A massless particle in a potential that changes its power in two dimensions: local-energy bounds for a nonlocal operator

In the continuum in two dimensions (ħ = c = 1), H = |p| + V(r), where |p| = √(−∇²) and V = 0.5r³/(1 + r). Bound the lowest level E for m = 0, |m| = 1 and |m| = 3. Gaps are relative to the kinetic energy.

Bounds are rounded outwards (lower ones down, upper ones up). Gaps come from the printed numbers.

Dividing out r^|m| turns each sector into the radial problem in D = 2 + 2|m| dimensions. The kernel of |p| is negative off the diagonal, so Barta's inequality survives: E ≥ inf L, with L = V + (|p|ψ)/ψ, for any positive ψ. Take ψ = z^h Q(z), with z = a²/(a² + r²), h = (D + 1)/2 and a polynomial Q. Since z^h is the Poisson kernel, |p| acts on it by a derivative in a, and further derivatives give |p|z^(h+j) = z^h Tⱼ(z)/a, with T₀ = 2hz − 1 and Tⱼ₊₁ = Tⱼ + [Tⱼ/2 − (1 − z)(hTⱼ + zTⱼ′)]/(h + j). For each number of terms, a is chosen anew and linear programs choose Q, which is rounded to integers, and interval arithmetic proves each infimum. The tables show L at a few radii, the Ritz upper bound from the same functions, and the gap between the two bounds.

For m = 0, D = 2, and the recursion starts with T₀ = −1 + 3z, T₁ = −1/3 − 2z + 5z², T₂ = −1/5 − 3z/5 − 3z² + 7z³ and T₃ = −1/7 − 12z/35 − 6z²/7 − 4z³ + 9z⁴.
- a = 1.5 and Q = 1 give L = V + (−2 + 6z)/3 ≥ 0.94, tightest at r ≈ 1.2. This ψ has ⟨|p|⟩ = 2/3 and ⟨V⟩ ≈ 0.77688.
- a = 1.2 and Q = 13 − 7z give L = V + (−160 + 795z − 525z²)/(18Q) ≥ 1.01, tightest at r ≈ 0 and 1.2.
- a = 3 and Q = 2 − 11z + 17z² give L = V + (−26 + 267z − 1590z² + 1785z³)/(45Q) ≥ 1.108, tightest at r ≈ 1.1.
- a = 2.5 and Q = 93 − 592z + 1262z² − 577z³ give L = V + (−13784 + 189762z − 1312800z² + 2339820z³ − 1090530z⁴)/(525Q) ≥ 1.1443, tightest at r ≈ 0.54.
- a = 3 and Q = 1 + 137z + 1490z² − 10706z³ + 25047z⁴ − 12807z⁵ give L ≥ 1.1486, tightest at r ≈ 0.59 and 1.6.
terms | L(0.2) | L(0.5) | L(1) | L(2) | L(5) | lower | upper | gap | lower bound's time
1 | 1.302 | 1.175 | 0.968 | 1.387 | 9.915 | 0.94 | 1.4436 | 62% | 9 ms
2 | 1.049 | 1.117 | 1.041 | 1.401 | 9.896 | 1.01 | 1.2835 | 34% | 0.2 s
3 | 1.200 | 1.162 | 1.112 | 1.237 | 7.742 | 1.108 | 1.1608 | 6.5% | 0.3 s
4 | 1.1483 | 1.1444 | 1.1453 | 1.1583 | 9.358 | 1.1443 | 1.15286 | 1.1% | 0.4 s
6 | 1.1544 | 1.1489 | 1.1502 | 1.1526 | 4.444 | 1.1486 | 1.15044 | 0.23% | 0.5 s
With up to eight terms Ritz reaches 1.15044, which leaves a gap of 0.23% of the kinetic energy, itself about 0.813.

For |m| = 1, D = 4, and the recursion starts with T₀ = −1 + 5z, T₁ = −1/5 − 2z + 7z², T₂ = −3/35 − 3z/7 − 3z² + 9z³ and T₃ = −1/21 − 4z/21 − 2z²/3 − 4z³ + 11z⁴.
- a = 2 and Q = 1 give L = V + (−1 + 5z)/2 ≥ 1.73, tightest at r ≈ 1.2. This ψ has ⟨|p|⟩ = 1 and ⟨V⟩ ≈ 1.4182.
- a = 1.5 and Q = 5 − 3z give L = V + (−44 + 310z − 210z²)/(15Q) ≥ 1.78, tightest at r ≈ 1.4.
- a = 3 and Q = 6 − 29z + 38z² give L = V + (−121 + 2510z − 11095z² + 11970z³)/(105Q) ≥ 1.896, tightest at r ≈ 1.4.
- a = 2.5 and Q = 23 − 161z + 357z² − 174z³ give L = V + (−918 + 22200z − 145740z² + 273630z³ − 133980z⁴)/(175Q) ≥ 1.925, tightest at r ≈ 1.5.
- a = 2.5 and Q = 1 + 3608z − 28457z² + 80247z³ − 75463z⁴ + 23530z⁵ give L ≥ 1.9336, tightest at r ≈ 0.86 and 1.7.
terms | L(0.25) | L(0.8) | L(1.5) | L(3) | L(8) | lower | upper | gap | lower bound's time
1 | 1.97 | 1.80 | 1.77 | 3.64 | 28.09 | 1.73 | 2.419 | 51% | 6 ms
2 | 1.89 | 1.90 | 1.79 | 3.52 | 27.99 | 1.78 | 2.044 | 19% | 0.2 s
3 | 2.052 | 1.954 | 1.899 | 2.008 | 28.58 | 1.896 | 1.9522 | 4.1% | 0.3 s
4 | 1.928 | 1.937 | 1.925 | 1.956 | 28.49 | 1.925 | 1.9394 | 1.1% | 0.3 s
6 | 1.9571 | 1.9338 | 1.9343 | 1.9380 | 27.53 | 1.9336 | 1.93627 | 0.20% | 0.5 s
With up to eight terms Ritz reaches 1.93619, which leaves a gap of 0.19% of the kinetic energy, itself about 1.36.

For |m| = 3, D = 8, and the recursion starts with T₀ = −1 + 9z, T₁ = −1/9 − 2z + 11z², T₂ = −1/33 − 3z/11 − 3z² + 13z³ and T₃ = −5/429 − 12z/143 − 6z²/13 − 4z³ + 15z⁴.
- a = 2 and Q = 1 give L = V + (−1 + 9z)/2 ≥ 3.02, tightest at r ≈ 1.7. This ψ has ⟨|p|⟩ = 2 and ⟨V⟩ ≈ 1.3777.
- a = 3 and Q = 6 − 29z + 37z² give L = V + (−386 + 10089z − 42570z² + 47619z³)/(297Q) ≥ 3.161, tightest at r ≈ 1.8.
- a = 3 and Q = 20 − 97z + 145z² − 53z³ give L = V + (−16729 + 436167z − 1901592z² + 2698839z³ − 1023165z⁴)/(3861Q) ≥ 3.176, tightest at r ≈ 1.5.
- a = 2.5 and Q = 46 − 227z − 86z² + 1988z³ − 2729z⁴ + 1083z⁵ give L ≥ 3.2004, tightest at r ≈ 1.1 and 1.9.
- With two terms the search removed under 15% of the error, so no bound is listed.
terms | L(0.3) | L(1) | L(2) | L(4) | L(10) | lower | upper | gap | lower bound's time
1 | 3.91 | 3.35 | 3.08 | 6.80 | 45.13 | 3.02 | 3.378 | 16% | 7 ms
3 | 3.510 | 3.295 | 3.171 | 5.932 | 45.61 | 3.161 | 3.2175 | 2.5% | 0.2 s
4 | 3.318 | 3.212 | 3.201 | 6.877 | 45.61 | 3.176 | 3.2089 | 1.5% | 0.3 s
6 | 3.403 | 3.2035 | 3.2006 | 5.463 | 45.54 | 3.2004 | 3.20503 | 0.21% | 0.5 s
With up to eight terms Ritz reaches 3.20496, which leaves a gap of 0.20% of the kinetic energy, itself about 2.25.

The step from m = 0 to |m| = 1 is between 0.7831 and 0.7876.